Two electrons around a nucleus of mass 0.2 in two dimensions, odd under reflection: for which nuclear charges is there provably no bound state?

Electrons 1 and 2 move in a plane around a nucleus of mass 0.2, particle 3, whose charge Z > 0 need not be whole. Masses are in units of the electron's. The distances of 1 and 2 from the nucleus are a and b, and from each other u. ∇ acts on the coordinates of all three, each scaled by the square root of its mass, and the centre of mass is at rest. E is the bottom of the spectrum for states with orbital angular momentum 0 whose spatial wave function is odd under y → −y. In units of 1/Z bohr and Z² hartree, with λ = 1/Z,
  H = −∇²/2 + V, with V = −1/a − 1/b + λ/u.
With electron 2 in its lowest p orbital (this symmetry rules out an s orbital) and electron 1 far away, the energy is E₀ = −1/27, so E ≤ E₀. The task is to prove that E = E₀, so that nothing lies below this threshold, for as small a λ as possible, and without a basis set. A bisection with variational calculations finds E < E₀ up to λ = 1.05 (computed), so no proof can reach that.

The configurations are |a − b| ≤ u ≤ a + b. The cosines of the triangle's angles at 1, 2 and 3 are c₁ = (a² + u² − b²)/(2au), c₂ = (b² + u² − a²)/(2bu) and c = (a² + b² − u²)/(2ab). The Cartesian coordinates x₁, y₁, x₂, y₂ are measured from 3. If E < E₀, the lowest state is unique and has no nodes beyond those that its symmetry forces, so it is χ times a function of a, b and u that is symmetric in a and b, where χ = x₁y₂ − y₁x₂. As ∇²χ = 0, ∇²(χf) = χΔf, where Δf = ∇²f + 2∇χ·∇f/χ. Then
  |∇a|² = 6, |∇b|² = 6, |∇u|² = 2, ∇a·∇b = 5c, ∇a·∇u = c₁, ∇b·∇u = c₂, Δa = 18/a, Δb = 18/b, Δu = 6/u.

The local energy of φ = χ exp(−S₀ − S) is
  W = Hφ/φ = V + Δ(S₀ + S)/2 − |∇(S₀ + S)|²/2.
For any state ψ of this form, integration by parts gives ⟨ψ|H − W|ψ⟩ = ∫|∇ψ − ψ∇φ/φ|²/2 ≥ 0, so E ≥ inf W (Barta's inequality), and φ need not be normalizable. Here S must be finite inside the region. It may have cusps, but no kink across a surface, which would add a delta function to W. There is nothing to spare far away, so as a → ∞, φ must decay in b exactly as the orbital does, as exp(−b/9). So fix S₀ = ab/(9(a + b)), which does that for either electron, and allow only terms in S that do not disturb it. Write
  u(W − E₀) = M + λ,
where M does not depend on λ. Then E = E₀ whenever λ ≥ −inf M. M is concave in the coefficients of S, so optimizing them is a convex problem with one constraint for each configuration, and only a few constraints are active. Adding a multiple of f to S changes M at the rate u(Δf/2 − ∇(S₀ + S)·∇f). It can raise the best bound by at most its coefficient times the sum of these rates, weighted by the active constraints' Lagrange multipliers. Limits are for ε → 0⁺. Where M diverges, the constraint is that its leading coefficient is not negative, and the rates are those of that coefficient. The rates use the printed coefficients. Multipliers and optimized values are only computed. The multipliers add up to 1, apart from those where M diverges, and negligible ones are left out. “Proved” means that M ≥ the bound, with its denominators cleared, was verified rigorously for all configurations by Bernstein subdivision. Proved bounds on M are rounded down, and the final limit on Z is rounded to the safe side.

With S = 0,
  M = −u/a − u/b + u/27 + u(9a⁴ + 8a³b + 8ab³ − 5abu² + 9b⁴)/(9ab(a + b)³) − u(6a⁴ + 5a³b + 5ab³ − 5abu² + 6b⁴)/(162(a + b)⁴).
Start with S = α ln(20 + a + b).
With α = 0.9, M ≥ −2.58 is proved, which covers λ ≥ 2.58.
At the optimum, the active constraint is:
  (1) a = 1/ε + 7.4, b = 7.4, u = 1/ε (particle 1 far away, in line on the same side of 3): M → −2α/333 − 347/135, multiplier 1

Each new term comes from a scan of simple ones, whose constants, like that in the starting S, are sized from a computed bound state of a related system. Every candidate in turn is added, with all the coefficients roughly optimized, and one is picked by how much it narrows the gap to λ = 1.05, with a penalty for a long Δf. The other candidates shown are sampled afterwards, favouring those that gain, but leaving out any that beat it or nearly tie. Pairs of the candidates shown are tried too, though some may be skipped. A pair is kept only if it looks clearly better than those tried that include the term picked and have no tiny coefficient. The search also tries dropping a term that it added earlier, or changing any constant in it. These tries are reported only when they are adopted.

Round 1. About 70 candidates are tried for a term βf, including these:
  f = ab/(100 + a + b)³, Δf = 18a/(b(100 + a + b)³) + 18b/(a(100 + a + b)³) + 10c/(100 + a + b)³ − 30a(3 + c)/(100 + a + b)⁴ − 30b(3 + c)/(100 + a + b)⁴ + 24ab(6 + 5c)/(100 + a + b)⁵.
  f = a²b²/(100 + a + b)⁴, Δf = 48a²/(100 + a + b)⁴ + 48b²/(100 + a + b)⁴ + 40abc/(100 + a + b)⁴ − 8a²b(21 + 10c)/(100 + a + b)⁵ − 8ab²(21 + 10c)/(100 + a + b)⁵ + 40a²b²(6 + 5c)/(100 + a + b)⁶.
  f = ln(100 + a + b), Δf = 18/(a(100 + a + b)) + 18/(b(100 + a + b)) − 2(6 + 5c)/(100 + a + b)².
  f = ln(3000 + a² + b²), Δf = 4(72000 + 13a² + 13b² + 5u²)/(3000 + a² + b²)².
  f = (a − b)²/(20 + u)², Δf = 36(a − b)/(a(20 + u)²) − 36(a − b)/(b(20 + u)²) + 4(6 − 5c)/(20 + u)² − 12(a − b)²/(u(20 + u)³) + 8(a − b)(c₂ − c₁)/(20 + u)³ + 12(a − b)²/(20 + u)⁴.
  f = (a − b)²/((100 + a + b)(100 + u)).
  f = ab(a² + b² − u²)/(a + b)³, Δf = 2(10a⁶ − 13a⁵b + 6a⁴b² − 5a⁴u² + 34a³b³ − 7a³bu² + 6a²b⁴ + 44a²b²u² − 5a²u⁴ − 13ab⁵ − 7ab³u² + 20abu⁴ + 10b⁶ − 5b⁴u² − 5b²u⁴)/(ab(a + b)⁵).
With all the coefficients optimized again:
  f | rate at (1) | best β | bound
  ab/(100 + a + b)³ | 0 | no gain (meaning under about 1% of what is left to gain)
  a²b²/(100 + a + b)⁴ | 0 | no gain
  ln(100 + a + b) | −0.0060 | no gain
  ln(3000 + a² + b²) | −1.1 | −1.5 | −1.73
  (a − b)²/(20 + u)² | −2.4 | −0.70 | −1.66
  (a − b)²/((100 + a + b)(100 + u)) | −2.3 | −1.1 | −1.79
  ab(a² + b² − u²)/(a + b)³ | 10 | 0.034 | −2.30
Keep (a − b)²/(20 + u)², so that S = α ln(20 + a + b) + β(a − b)²/(20 + u)².
With β = −0.7 and α = 1.7, M ≥ −1.68 is proved, which covers λ ≥ 1.68.
At the optimum, the active constraints are:
  (1) a = 1/ε + 13.7, b = 13.7, u = 1/ε + 13.5 (particle 1 far away, 89° apart as seen from 3): M → −22α/1233 − 221/135, multiplier 0.95
  (2) a = 10.5, b = 10.5, u = 21 (in line on opposite sides of 3): M = −21α²/1681 + 8443α/10086 + 462β/1681 − 1231/432, multiplier 0.03
  (3) a = 1/ε + 13.7, b = 13.7, u = 1/ε + 7.8 (particle 1 far away, 64° apart as seen from 3): M → −307α/1233 − 76β/137 − 221/135, multiplier 0.02
Constraint (2) lies on a = 0.5u, b = 0.5u, where
  M = −65/18 + 47u/1296 + 36α/(20 + u) − αu/(18(20 + u)) − (α² + α − 22β)u/(20 + u)².

Round 2. About 70 candidates are tried for a term γf, including these:
  f = a²b²/(a + b)³, Δf = 48a²/(a + b)³ + 48b²/(a + b)³ + 40abc/(a + b)³ − 6a²b(21 + 10c)/(a + b)⁴ − 6ab²(21 + 10c)/(a + b)⁴ + 24a²b²(6 + 5c)/(a + b)⁵.
  f = ln(10 + a + b), Δf = 18/(a(10 + a + b)) + 18/(b(10 + a + b)) − 2(6 + 5c)/(10 + a + b)².
  f = u/(10 + a + b), Δf = 6/(u(10 + a + b)) − 2(c₁ + c₂)/(10 + a + b)² − 18u/(a(10 + a + b)²) − 18u/(b(10 + a + b)²) + 4u(6 + 5c)/(10 + a + b)³.
  f = u/(30 + a + b), Δf = 6/(u(30 + a + b)) − 2(c₁ + c₂)/(30 + a + b)² − 18u/(a(30 + a + b)²) − 18u/(b(30 + a + b)²) + 4u(6 + 5c)/(30 + a + b)³.
With all the coefficients optimized again:
  f | rates at (1), (2), (3) | weighted sum | best γ | bound
  a²b²/(a + b)³ | 5.7, −0.68, 5.7 | 5.5 | 0.039 | −1.57
  ln(10 + a + b) | −0.0178, 1.05, −0.249 | 0.0096 | no gain
  u/(10 + a + b) | 0.0195, −0.734, 0.297 | 0.0024 | no gain
  u/(30 + a + b) | 0.019, −0.27, 0.30 | 0.016 | no gain
Keep a²b²/(a + b)³, so that S = α ln(20 + a + b) + β(a − b)²/(20 + u)² + γa²b²/(a + b)³.
With γ = 0.04, β = −0.78 and α = 1.9, M ≥ −1.6 is proved, which covers λ ≥ 1.6.
At the optimum, the active constraints are:
  (1) a = 12, b = 12, u = 24 (in line on opposite sides of 3): multiplier 0.33
  (2) a = 1/ε + 17.6, b = 17.6, u = 1/ε + 15.2 (particle 1 far away, 82° apart as seen from 3): M → −61α/264 + 17β/132 + 8γ/15 − 143/135, multiplier 0.3
  (3) a = 1/ε + 17.9, b = 17.9, u = 1/ε + 5.4 (particle 1 far away, 46° apart as seen from 3): M → −889α/1611 − 108β/179 + 2γ/15 − 137/135, multiplier 0.19
  (4) a = 1/ε + 17.9, b = 17.9, u = 1/ε + 12.8 (particle 1 far away, 73° apart as seen from 3): M → −173α/537 − 28β/537 + 2γ/15 − 137/135, multiplier 0.18

Round 3. About 70 candidates are tried for a term δf, including these:
  f = ab/((30 + a + b)(a + b)).
  f = ab/(10 + a + b)², Δf = 18a/(b(10 + a + b)²) + 18b/(a(10 + a + b)²) + 10c/(10 + a + b)² − 20a(3 + c)/(10 + a + b)³ − 20b(3 + c)/(10 + a + b)³ + 12ab(6 + 5c)/(10 + a + b)⁴.
  f = ab/(1000 + a² + b²).
  f = (a² + b² − u²)/(10 + a + b)³.
With all the coefficients optimized again:
  f | rates at (1), (2), (3), (4) | weighted sum | best δ | bound
  ab/((30 + a + b)(a + b)) | −0.021, −0.16, −0.16, −0.16 | −0.11 | −3.5 | −1.32
  ab/(10 + a + b)² | −0.018, −0.16, −0.16, −0.16 | −0.11 | −3.9 | −1.29
  ab/(1000 + a² + b²) | 0.11, −0.16, −0.16, −0.16 | −0.071 | −2.3 | −1.46
  (a² + b² − u²)/(10 + a + b)³ | 0.048, 0, 0, 0 | 0.016 | 21 | −1.47
Keep ab/(10 + a + b)², so that S = α ln(20 + a + b) + β(a − b)²/(20 + u)² + γa²b²/(a + b)³ + δab/(10 + a + b)².
With δ = −4, γ = 0.09, β = −1.1 and α = 2.5, M ≥ −1.31 is proved, which covers λ ≥ 1.31.
At the optimum, the active constraints are:
  (1) a = 54.8, b = 13.8, u = 54.3 (81° apart as seen from 3): multiplier 0.52
  (2) a = 61.8, b = 14.2, u = 59.8 (75° apart as seen from 3): multiplier 0.36
  (3) a = 15, b = 15, u = 24 (106° apart as seen from 3): multiplier 0.12
  (4) a = 22 + ε, b = ε, u = 22 (particle 2 at 3, in line on the same side of 3): εM → 33α/7 − 242β/49 + 1089δ/256, multiplier 0.012

Round 4. About 60 candidates are tried for a term ηf, including these:
  f = u²/(100 + a + b)², Δf = 16/(100 + a + b)² − 36u²/(a(100 + a + b)³) − 36u²/(b(100 + a + b)³) − 8u(c₁ + c₂)/(100 + a + b)³ + 12u²(6 + 5c)/(100 + a + b)⁴.
  f = u²/(10 + a + b)², Δf = 16/(10 + a + b)² − 36u²/(a(10 + a + b)³) − 36u²/(b(10 + a + b)³) − 8u(c₁ + c₂)/(10 + a + b)³ + 12u²(6 + 5c)/(10 + a + b)⁴.
  f = ln(100 + a + b).
  f = ab(a² + b² − u²)/(10 + a + b)⁴.
With all the coefficients optimized again:
  f | rates at (1), (2), (3), (4) | weighted sum | best η | bound
  u²/(100 + a + b)² | 0.015, 0.026, −0.0036, −0.11 | 0.015 | no gain
  u²/(10 + a + b)² | 0.21, 0.28, −0.098, −5.8 | 0.13 | 0.39 | −1.263
  ln(100 + a + b) | −0.032, −0.062, 0.089, 1.6 | −0.0091 | no gain
  ab(a² + b² − u²)/(10 + a + b)⁴ | −0.012, −0.019, 0.047, 0 | −0.0074 | −1.9 | −1.286
Keep u²/(10 + a + b)², so that S = α ln(20 + a + b) + β(a − b)²/(20 + u)² + γa²b²/(a + b)³ + δab/(10 + a + b)² + ηu²/(10 + a + b)².
With η = 0.4, δ = −3.5, γ = 0.09, β = −0.9 and α = 2.9, M ≥ −1.28 is proved, which covers λ ≥ 1.28.
At the optimum, the active constraints are:
  (1) a = 60.6, b = 14.9, u = 57.6 (71° apart as seen from 3): multiplier 0.85
  (2) a = 13.5, b = 13.5, u = 27 (in line on opposite sides of 3): multiplier 0.11
  (3) a = 1/ε + 8.85, b = 8.85, u = 1/ε + 17.7 (particle 1 far away, in line on opposite sides of 3): M → 481α/531 + 112β/177 + 61γ/5 + 62δ/177 − 120η/59 − 106/45, multiplier 0.04
  (4) a = 40 + ε, b = ε, u = 40 (particle 2 at 3, in line on the same side of 3): εM → 6α − 8β + 5.76δ − 9.216η, multiplier 0.0074

Round 5. About 55 candidates are tried for a term ζf, including these:
  f = ab/(100 + a + b)³.
  f = u/(100 + a + b), Δf = 6/(u(100 + a + b)) − 2(c₁ + c₂)/(100 + a + b)² − 18u/(a(100 + a + b)²) − 18u/(b(100 + a + b)²) + 4u(6 + 5c)/(100 + a + b)³.
  f = ln(1000 + a² + b²), Δf = 4(24000 + 13a² + 13b² + 5u²)/(1000 + a² + b²)².
  f = a²b²/(10 + a + b)⁴, Δf = 48a²/(10 + a + b)⁴ + 48b²/(10 + a + b)⁴ + 40abc/(10 + a + b)⁴ − 8a²b(21 + 10c)/(10 + a + b)⁵ − 8ab²(21 + 10c)/(10 + a + b)⁵ + 40a²b²(6 + 5c)/(10 + a + b)⁶.
  f = ab(a² + b² − u²)/(10 + a + b)³.
  f = ab(a² + b² − u²)/(10 + a + b)⁴.
With all the coefficients optimized again:
  f | rates at (1), (2), (3), (4) | weighted sum | best ζ | bound
  ab/(100 + a + b)³ | −0.000095, 0.000067, 0, 0.0052 | −0.000035 | −150 | −1.262
  u/(100 + a + b) | 0.037, −0.069, −1.0, −0.73 | −0.022 | −0.78 | −1.252
  ln(1000 + a² + b²) | −0.23, 0.84, 1.1, 0 | −0.059 | −0.30 | −1.258
  a²b²/(10 + a + b)⁴ | −0.0066, −0.0072, 0, 0 | −0.0064 | −5.1 | −1.240
  ab(a² + b² − u²)/(10 + a + b)³ | −1.4, 5.8, −6.4, 0 | −0.81 | −0.0080 | −1.261
  ab(a² + b² − u²)/(10 + a + b)⁴ | −0.0261, 0.188, 0, 0 | −0.0015 | no gain
Keep a²b²/(10 + a + b)⁴, so that S = α ln(20 + a + b) + β(a − b)²/(20 + u)² + γa²b²/(a + b)³ + δab/(10 + a + b)² + ηu²/(10 + a + b)² + ζa²b²/(10 + a + b)⁴.
With ζ = −5, η = 0.6, δ = −3.5, γ = 0.11, β = −0.85 and α = 3.17, M ≥ −1.246 is proved, which covers λ ≥ 1.246.
At the optimum, the active constraints are:
  (1) a = 61.7, b = 14.1, u = 58.5 (70° apart as seen from 3): multiplier 0.85
  (2) a = 13.5, b = 13.5, u = 27 (in line on opposite sides of 3): multiplier 0.07
  (3) a = 1/ε + 24, b = 24, u = 1/ε + 48 (particle 1 far away, in line on opposite sides of 3): M → 19α/72 + 23β/12 − 8γ − 7δ/24 − 3η/4 − 1/9, multiplier 0.05
  (4) a = 95.9, b = 6.4, u = 102.3 (in line on opposite sides of 3): multiplier 0.03
  (5) a = 48 + ε, b = ε, u = 48 (particle 2 at 3, in line on the same side of 3): the coefficient of 1/ε in M, multiplier 0.0074

Round 6. About 35 candidates are tried for a term κf, including these:
  f = u/(100 + a + b).
  f = ln(500 + (a − b)²), Δf = 36(a − b)/(a(500 + (a − b)²)) − 36(a − b)/(b(500 + (a − b)²)) + 4(6 − 5c)/(500 + (a − b)²) + 8(5c − 6)(a − b)²/(500 + (a − b)²)².
  f = ln(20 + a + b + u), Δf = 18/(a(20 + a + b + u)) + 18/(b(20 + a + b + u)) + 6/(u(20 + a + b + u)) − 2(7 + 5c + c₁ + c₂)/(20 + a + b + u)².
  f = 1/(10 + u), Δf = 4/(10 + u)³ − 6/(u(10 + u)²).
  f = a³b³/(a + b)⁵, Δf = 30ab(2a⁴ − 2a²b² + a²u² − 3abu² + 2b⁴ + b²u²)/(a + b)⁷.
With all the coefficients optimized again:
  f | rates at (1), (2), (3), (4), (5) | weighted sum | best κ | bound
  u/(100 + a + b) | 0.033, −0.071, −0.38, −0.41, −0.95 | −0.015 | −0.64 | −1.237
  ln(500 + (a − b)²) | −0.39, 1.2, 1.7, −0.68, −15 | −0.29 | −0.10 | −1.215
  ln(20 + a + b + u) | −0.096, 0.37, 0.076, 0.55, 3.7 | −0.0080 | no gain
  1/(10 + u) | 0.00025, 0.0026, 0, 0.0011, 0 | 0.00043 | 36 | −1.232
  a³b³/(a + b)⁵ | 0.29, −0.55, 0, 1.4, 0 | 0.25 | 0.34 | −1.202
Keep a³b³/(a + b)⁵, so that S = α ln(20 + a + b) + β(a − b)²/(20 + u)² + γa²b²/(a + b)³ + δab/(10 + a + b)² + ηu²/(10 + a + b)² + ζa²b²/(10 + a + b)⁴ + κa³b³/(a + b)⁵.
With κ = 0.3, ζ = −15, η = 0.3, δ = −3.3, γ = 0.1, β = −0.95 and α = 3, M ≥ −1.21 is proved, which covers λ ≥ 1.21.
The search went further, but those steps are left out, as each gained little or was not proved.

In all, S = 3 ln(20 + a + b) − 0.95(a − b)²/(20 + u)² + 0.1a²b²/(a + b)³ − 3.3ab/(10 + a + b)² + 0.3u²/(10 + a + b)² − 15a²b²/(10 + a + b)⁴ + 0.3a³b³/(a + b)⁵
proves that no such state lies below the threshold if Z ≤ 0.826.